Order of two Bloch levels at Z in a tetragonal lattice with space group P4₂/mbc

A particle in the infinite continuum has H = −∇² + V, with

V = −0.6 C₁ − 0.3 C₂ − 0.5 C₃
C₁ = cos x cos y
C₂ = cos 2x cos z − cos 2y cos z
C₃ = sin 2x sin y cos z + sin x sin 2y cos z

The coordinates are the phases bᵢ·r of the cell's reciprocal basis, so ∇² = ∂x² + ∂y² + 1.5∂z², with energies in units of ħ²b₁²/2m. Reciprocal vectors G = (h, j, l) have integer entries, and |G|² = h² + j² + 1.5l².

At Bloch vector k = (0, 0, 1/2), sector A is even under (x, y, z) → (x + π, −y + π, z), and odd under (−x + π, y + π, z) and (x, y, −z). Sector B is even under (−x + π, y + π, z) and (−x, −y, −z), and odd under (x, y, −z). Bound their lowest levels, E_A and E_B, and Δ = E_B − E_A.

Bounds are rounded outwards (lower ones down, upper ones up), and each term in a sum's upper bound is rounded up. Percentages, and bounds on Δ for this V, come from the printed numbers.

Term by term V ≥ −(0.6×1 + 0.3×2 + 0.5×2) = −2.2, and subdividing the cell proves V ≥ v = −1.16.

Sector A has symmetrized waves of kinetic energy 1.375, 2.375, 4.375, …, of which 15 are needed.

function | kinetic energy t | mean square
f₁ = sin y sin(z/2) | 1.375 | 1/4
f₂ = sin x cos y sin(z/2) | 2.375 | 1/8
f₃ = sin 2x sin(z/2) | 4.375 | 1/4
f₄ = sin y sin(3z/2) | 4.375 | 1/4
f₅ = cos 2x sin y sin(z/2) | 5.375 | 1/8
f₆ = cos x sin 2y sin(z/2) | 5.375 | 1/8
f₇ = sin x cos y sin(3z/2) | 5.375 | 1/8
f₈ = sin 2x sin(3z/2) | 7.375 | 1/4
f₉ = sin 2x cos 2y sin(z/2) | 8.375 | 1/8
f₁₀ = cos 2x sin y sin(3z/2) | 8.375 | 1/8
f₁₁ = sin 3y sin(z/2) | 9.375 | 1/4
f₁₂ = sin x cos 3y sin(z/2) | 10.375 | 1/8
f₁₃ = sin 2x cos 2y sin(3z/2) | 11.375 | 1/8
f₁₄ = sin 3y sin(3z/2) | 12.375 | 1/4
f₁₅ = sin x cos 3y sin(3z/2) | 13.375 | 1/8

C₁f₁ = (1/2) f₆
C₂f₁ = −(1/4) f₁ + (1/4) f₄ − (1/2) f₅ + (1/2) f₁₀ + (1/4) f₁₁ − (1/4) f₁₄
C₃f₁ = −(1/4) f₂ − (1/4) f₃ + (1/4) f₇ + (1/4) f₈ + (1/4) f₉ + (1/4) f₁₂ − (1/4) f₁₃ − (1/4) f₁₅
Vf₁ = 0.075 f₁ + 0.125 f₂ + 0.125 f₃ − 0.075 f₄ + 0.15 f₅ − 0.3 f₆ − 0.125 f₇ − 0.125 f₈ − 0.125 f₉ − 0.15 f₁₀ − 0.075 f₁₁ − 0.125 f₁₂ + 0.125 f₁₃ + 0.075 f₁₄ + 0.125 f₁₅

So f₁ has energy θ = 1.375 + 0.075 = 1.45, and squared couplings (after normalization) w₂ = 0.125²/2 = 0.0078125, w₃ = 0.125² = 0.015625, w₄ = 0.075² = 0.005625, w₅ = 0.15²/2 = 0.01125, w₆ = 0.3²/2 = 0.045, w₇ = 0.125²/2 = 0.0078125, w₈ = 0.125² = 0.015625, w₉ = 0.125²/2 = 0.0078125, w₁₀ = 0.15²/2 = 0.01125, w₁₁ = 0.075² = 0.005625, w₁₂ = 0.125²/2 = 0.0078125, w₁₃ = 0.125²/2 = 0.0078125, w₁₄ = 0.075² = 0.005625 and w₁₅ = 0.125²/2 = 0.0078125. W = V − v is nonnegative with mean 1.235 in f₁, so Cauchy–Schwarz gives W ≥ |Wf₁⟩⟨Wf₁|/⟨f₁, Wf₁⟩ (Aronszajn). This rank-one term lifts the lowest level of −∇² + v from 0.215 to at least E, for any E between that and the next level, 1.215, at which Σ w/(t + v − E) ≤ 1.235²/(E − 0.215) − 1.235. At E = 1.18 the left side is 0.0078125/0.035 + 0.02125/2.035 + 0.0640625/3.035 + 0.015625/5.035 + 0.0190625/6.035 + 0.005625/7.035 + 0.0078125/8.035 + 0.0078125/9.035 + 0.005625/10.035 + 0.0078125/11.035 ≤ 0.224 + 0.011 + 0.022 + 0.004 + 0.004 + 0.001 + 0.001 + 0.001 + 0.001 + 0.001 = 0.270 and the right is at least 0.345, so E_A ≥ 1.18. V averages 0.075 in f₆, so f₁ + u f₆ has energy (1.45 − 0.3 u + 2.725 u²)/(1 + 0.5 u²), and u = 0.075 gives E_A ≤ 1.44.

Sector B starts at t = 1.375, 2.375, 4.375, …, of which 15 are needed.

function | t | mean square
g₁ = sin x sin(z/2) | 1.375 | 1/4
g₂ = cos x sin y sin(z/2) | 2.375 | 1/8
g₃ = sin x sin(3z/2) | 4.375 | 1/4
g₄ = sin 2y sin(z/2) | 4.375 | 1/4
g₅ = sin 2x cos y sin(z/2) | 5.375 | 1/8
g₆ = sin x cos 2y sin(z/2) | 5.375 | 1/8
g₇ = cos x sin y sin(3z/2) | 5.375 | 1/8
g₈ = sin 2y sin(3z/2) | 7.375 | 1/4
g₉ = cos 2x sin 2y sin(z/2) | 8.375 | 1/8
g₁₀ = sin x cos 2y sin(3z/2) | 8.375 | 1/8
g₁₁ = sin 3x sin(z/2) | 9.375 | 1/4
g₁₂ = cos 3x sin y sin(z/2) | 10.375 | 1/8
g₁₃ = cos 2x sin 2y sin(3z/2) | 11.375 | 1/8
g₁₄ = sin 3x sin(3z/2) | 12.375 | 1/4
g₁₅ = cos 3x sin y sin(3z/2) | 13.375 | 1/8

C₁g₁ = (1/2) g₅
C₂g₁ = (1/4) g₁ − (1/4) g₃ + (1/2) g₆ − (1/2) g₁₀ − (1/4) g₁₁ + (1/4) g₁₄
C₃g₁ = −(1/4) g₂ − (1/4) g₄ + (1/4) g₇ + (1/4) g₈ + (1/4) g₉ + (1/4) g₁₂ − (1/4) g₁₃ − (1/4) g₁₅
Vg₁ = −0.075 g₁ + 0.125 g₂ + 0.075 g₃ + 0.125 g₄ − 0.3 g₅ − 0.15 g₆ − 0.125 g₇ − 0.125 g₈ − 0.125 g₉ + 0.15 g₁₀ + 0.075 g₁₁ − 0.125 g₁₂ + 0.125 g₁₃ − 0.075 g₁₄ + 0.125 g₁₅

Here θ = 1.375 − 0.075 = 1.3, and w₂ = 0.125²/2 = 0.0078125, w₃ = 0.075² = 0.005625, w₄ = 0.125² = 0.015625, w₅ = 0.3²/2 = 0.045, w₆ = 0.15²/2 = 0.01125, w₇ = 0.125²/2 = 0.0078125, w₈ = 0.125² = 0.015625, w₉ = 0.125²/2 = 0.0078125, w₁₀ = 0.15²/2 = 0.01125, w₁₁ = 0.075² = 0.005625, w₁₂ = 0.125²/2 = 0.0078125, w₁₃ = 0.125²/2 = 0.0078125, w₁₄ = 0.075² = 0.005625 and w₁₅ = 0.125²/2 = 0.0078125. Now W has mean 1.085, and E = 1.15 lies between 0.215 and 1.215. The sum is 0.0078125/0.065 + 0.02125/2.065 + 0.0640625/3.065 + 0.015625/5.065 + 0.0190625/6.065 + 0.005625/7.065 + 0.0078125/8.065 + 0.0078125/9.065 + 0.005625/10.065 + 0.0078125/11.065 ≤ 0.121 + 0.011 + 0.021 + 0.004 + 0.004 + 0.001 + 0.001 + 0.001 + 0.001 + 0.001 = 0.166, against 1.085²/0.935 − 1.085 ≥ 0.174, so E_B ≥ 1.15. V averages −0.075 in g₅, so g₁ + u g₅ has energy (1.3 − 0.3 u + 2.65 u²)/(1 + 0.5 u²), and u = 0.075 gives E_B ≤ 1.29.

So far −0.29 ≤ Δ ≤ 0.11, which leaves the order open. Now let P project on a sector's n functions of least kinetic energy, listed above or not. Ritz's upper bound ignores the rest. Schur's lower bound keeps the couplings to them, but lowers V to −1.16 among them. Aronszajn's lowers W = V + 1.16 ≥ 0 to WP(PWP)⁻¹PW, and also bounds the second level, which Temple's inequality needs.

sector | n | Ritz (upper) | Schur | Aronszajn | Temple | (upper − best lower)/splitting | time
A | 1 | 1.45 | 1.18 | 1.18 | no bound | 186% | 4 ms
A | 4 | 1.432 | 1.395 | 1.396 | 1.248 | 25% | 5 ms
A | 11 | 1.4081 | 1.4036 | 1.4037 | 1.3600 | 3.0% | 5 ms
A | 25 | 1.404216 | 1.404151 | 1.404152 | 1.402988 | 0.044% | 8 ms
A | 59 | 1.40415632 | 1.40415576 | 1.40415576 | 1.40413704 | 0.00039% | 16 ms
B | 1 | 1.30 | 1.14 | 1.15 | −4.78 | 103% | 4 ms
B | 4 | 1.285 | 1.252 | 1.253 | 1.171 | 22% | 4 ms
B | 11 | 1.2627 | 1.2585 | 1.2586 | 1.2327 | 2.8% | 5 ms
B | 25 | 1.259085 | 1.259044 | 1.259045 | 1.258553 | 0.028% | 7 ms
B | 59 | 1.25904759 | 1.25904696 | 1.25904696 | 1.25903376 | 0.00043% | 14 ms

Hence −0.14510936 ≤ Δ ≤ −0.14510817, and B is lower. Among all the levels at this k (uncertified), E_A is shared by bands 7 and 8 and E_B is shared by bands 5 and 6.

First-order perturbation theory gives Δ = −0.15. Second order gives 1.45 − 0.0078125/1 − 0.02125/3 − 0.0640625/4 − 0.015625/6 − 0.0190625/7 − 0.005625/8 − 0.0078125/9 − 0.0078125/10 − 0.005625/11 − 0.0078125/12 ≈ 1.41025 for A, which is provably too high, by about 4.2% of |Δ|. For B it gives 1.3 − 0.0078125/1 − 0.02125/3 − 0.0640625/4 − 0.015625/6 − 0.0190625/7 − 0.005625/8 − 0.0078125/9 − 0.0078125/10 − 0.005625/11 − 0.0078125/12 ≈ 1.26025, which is provably too high, by about 0.83% of |Δ|.

With λV in place of V, second order predicts Δ ≈ −0.15 λ.

λ | predicted | certified Δ
−1 | 0.150 | [0.147, 0.148]
0.25 | −0.0375 | [−0.0375, −0.0374]
0.5 | −0.0750 | [−0.0745, −0.0744]
1 | −0.150 | [−0.146, −0.145]
2 | −0.300 | [−0.249, −0.248]
4 | −0.600 | [−0.225, −0.224]